Anisotropic two-mode Rabi model: second level of a sector

A doublet (σz = ±1, σ₊ = σ₋† = |↑⟩⟨↓|) couples to untruncated oscillators a and b. In units of a's quantum,
H = a†a + b†b + 0.5σz + 0.6(abσ₊ + a†b†σ₋) + 0.4(a†b†σ₊ + abσ₋).
Enclose the second-lowest eigenvalue E among the states that H connects to |0,0,↓⟩ (no quanta in a, none in b).

Bounds are rounded outwards (lower ones down, upper ones up). Gaps and percentage errors come from the printed numbers.

abσ₊ annihilates |0,0,↓⟩, and a†b†σ₊ and a†b†σ₋ alternately generate |0,0,↓⟩, |1,1,↑⟩, |2,2,↓⟩, |3,3,↑⟩, |4,4,↓⟩, …. In this chain d(n) = ⟨n|H|n⟩ and β(n) = ⟨n−1|H|n⟩², counting sites from 0.
|2j,2j,↓⟩: d(2j) = 2j + 2j − 0.5 = 4j − 0.5, β(2j) = 0.36(2j)².
|2j+1,2j+1,↑⟩: d(2j+1) = (2j+1) + (2j+1) + 0.5 = 4j + 2.5, β(2j+1) = 0.16(2j+1)².
Thus d = −0.5, 2.5, 3.5, 6.5, 7.5, 10.5, 11.5, 14.5, … and β = 0, 0.16, 1.44, 1.44, 5.76, 4, 12.96, 7.84, ….

For any weight q > 0, a link can lower the energy by at most qψ(n)² + (β/q)ψ(n−1)², by a completed square. So H ≥ diag R, with R(n) = d(n) − q(n) − β(n+1)/q(n+1) and q(0) = 0. For the tail, q(2j) = 1.25(2j) and q(2j+1) = 1.25(2j+1) give
R(2j) = 4j − 0.5 − 1.25(2j) − 0.128(2j+1) = 1.244j − 0.628,
R(2j+1) = 4j + 2.5 − 1.25(2j+1) − 0.288(2j+2) = 0.924j + 0.674.
Beyond site 6, R(n) ≥ R(7) = 3.446 ≥ x = 1.617, so there the pivots of H − x, eliminated inwards by p(n) = d(n) − x − β(n+1)/p(n+1), are at least q(n). From q(7) = 8.75, rounding down:
p(6): 9.883 − 7.84/8.75 → 8.987
p(5): 8.883 − 12.96/8.987 → 7.44
p(4): 5.883 − 4/7.44 → 5.345
p(3): 4.883 − 5.76/5.345 → 3.805
p(2): 1.883 − 1.44/3.805 → 1.504
p(1): 0.883 − 1.44/1.504 → −0.075
p(0): −2.117 + 0.16/0.075 → 0.016
With one negative pivot, Sylvester's law of inertia allows at most one level below x, so E ≥ 1.617.

Cutting the chain after site 6 can only raise each level (Ritz). At x = 1.619, rounding up:
p(6): 9.881 → 9.881
p(5): 8.881 − 12.96/9.881 → 7.57
p(4): 5.881 − 4/7.57 → 5.353
p(3): 4.881 − 5.76/5.353 → 3.805
p(2): 1.881 − 1.44/3.805 → 1.503
p(1): 0.881 − 1.44/1.503 → −0.077
p(0): −2.119 + 0.16/0.077 → −0.041
Two are negative, so E < 1.619.

Likewise, with more digits and enough sites to converge, for levels 1 to 3:
level | uncoupled | lower | upper
1 | −0.5 | −0.5597 | −0.5596
2 | 2.5 | 1.6178 | 1.6179
3 | 3.5 | 3.5735 | 3.5736
Levels 2 and 3 stay at least 1.95 apart.

Levels 1 to 3 have the mean spacing D ≈ 2.07. Each row is a separate certificate, whose pivots keep more digits than the worked ones.
last site kept | lower (pivots) | upper (chain cut there) | gap/D | time
1 | 0.61 (tail) | 2.56 | 0.94 | 3 ms
2 | 1.59 (tail) | 1.75 | 0.077 | 3 ms
4 | 1.6170 | 1.6214 | 0.0021 | 4 ms
6 | 1.617863 | 1.617932 | 3.3e-5 | 4 ms
8 | 1.61787889 | 1.61787966 | 3.7e-7 | 5 ms
10 | 1.6178790880 | 1.6178790952 | 3.5e-9 | 4 ms
(tail): set by the least R further out.

The uncertified eigenvector's largest weights are 57.2% on |1,1,↑⟩, 36.4% on |2,2,↓⟩ and 3.6% on |3,3,↑⟩, with ⟨a†a⟩ ≈ 1.44, ⟨b†b⟩ ≈ 1.44 and ⟨σz⟩ ≈ 0.216. Second-order perturbation theory about site 1 gives 2.5 + 0.16/3 − 1.44/1 ≈ 1.113, which is too low by 24% of D.